A one-dimensional cluster ABC with contact forces

The real line holds one particle A of mass 2, one particle B of mass 3 and a fixed centre C. H = Σpᵢ²/2mᵢ + Σgᵢⱼδ(xᵢ − xⱼ) over three pairs (ħ = 1), where g(AB) = −1, g(AC) = −1 and g(BC) = −2. Is ABC stable, and where is the bottom E of its spectrum?

Decimal bounds, including those on the margin of stability, are rounded outwards (lower ones down, upper ones up). Percentages come from the printed bounds.

A pair of reduced mass μ has the cusp exp(−κ|x|), with κ = −μg: κ(AB) = 1 × 6/5 = 6/5, κ(AC) = 1 × 2 = 2 and κ(BC) = 2 × 3 = 6. So AB is bound at −½ × 6/5 × 1 = −3/5, AC is bound at −½ × 2 × 1 = −1 and BC is bound at −½ × 6 × 2 = −6.

Share each particle's kinetic energy equally among its attractive pairs (two for A, two for B), which then have reduced masses μ(AB) = 12/5, μ(AC) = 4 and μ(BC) = 6. That gives E ≥ −Σμg²/2 = −76/5 = −15.2000.

Barta: E is at least the least Hψ/ψ of any positive ψ. The product ψ of the three cusps cancels every δ, and decays in each gap at the rate a = Σκ of the pairs spanning it. With vᵢ = −∂ᵢ ln ψ/mᵢ, the three orderings up to reflection have
ordering | a | v | Hψ/ψ = −Σ½mv² | probability
ABC | 16/5, 8 | −8/5, −8/5, 0 | −64/25 − 96/25 = −32/5 | 9/23
ACB | 16/5, 36/5 | −8/5, 0, 12/5 | −64/25 − 216/25 = −56/5 | 10/23
BAC | 36/5, 8 | −12/5, −2/5, 0 | −216/25 − 4/25 = −44/5 | 4/23
The least value, in ACB, proves E ≥ −56/5 = −11.2000. The probabilities go as 1/Πa, and averaging gives E ≤ −1024/115 ≤ −8.9043.

The v need not be a gradient. Squaring ∂ᵢ + mᵢvᵢ proves E ≥ −max Σ½mv² whenever the separation speeds of two neighbours, before and after their exchange, add up to at least −2g: 2 for AB, 2 for AC and 4 for BC. The centre C keeps v = 0. The optimum rounds to this, with v reversed and negated in mirror images.
ordering | v | Σ½mv²
ABC | −1.95, −1.87, 0 | 9.04785
ACB | −1.49, 0, 2.13 | 9.02545
BAC | −2.43, −0.51, 0 | 9.11745
In ACB, for instance, AC has 1.49 + 0.51 = 2 with CAB and CB has 2.13 + 1.87 = 4 with ABC. Hence E ≥ −9.11745.

For an upper bound, let the rate in a gap depend freely on the two groups that it separates: a = 3.3 for A–BC, 6.9 for B–AC and 8.5 for C–AB.
ordering | probability | v | Σ½mv² | contacts Σga
ABC | 0.3690 | −1.65, −26/15, 0 | 7.229 | −3.3 − 17 = −20.3
ACB | 0.4545 | −1.65, 0, 2.3 | 10.66 | −3.3 − 13.8 = −17.1
BAC | 0.1765 | −2.3, −0.8, 0 | 8.575 | −6.9 − 8.5 = −15.4
The unrounded entries give E ≤ −8.9557, and sums of 3, 8 and 24 such functions give −8.9711, −8.9913 and −8.9970 (0.67 s).

Against E ≤ −8.9970, relative gaps are 69% for shared kinetic energy, 24% for Barta and 0.58% for the unrounded v, whose bound is −9.0492 (8 ms). Uncertified, the optimum's multipliers (and the trial state) give probability 0.492 (0.472) to ACB, 0.330 (0.353) to ABC and 0.178 (0.175) to BAC, while ⟨δ⟩ is 2.58 (2.49) for AB, 2.94 (2.97) for AC and 6.29 (6.27) for BC.

Thresholds are −6 for A + BC, −1 for B + AC and −3/5 for C + AB. So ABC is stable, by at least 2.9970 and at most 3.0492, against A + BC.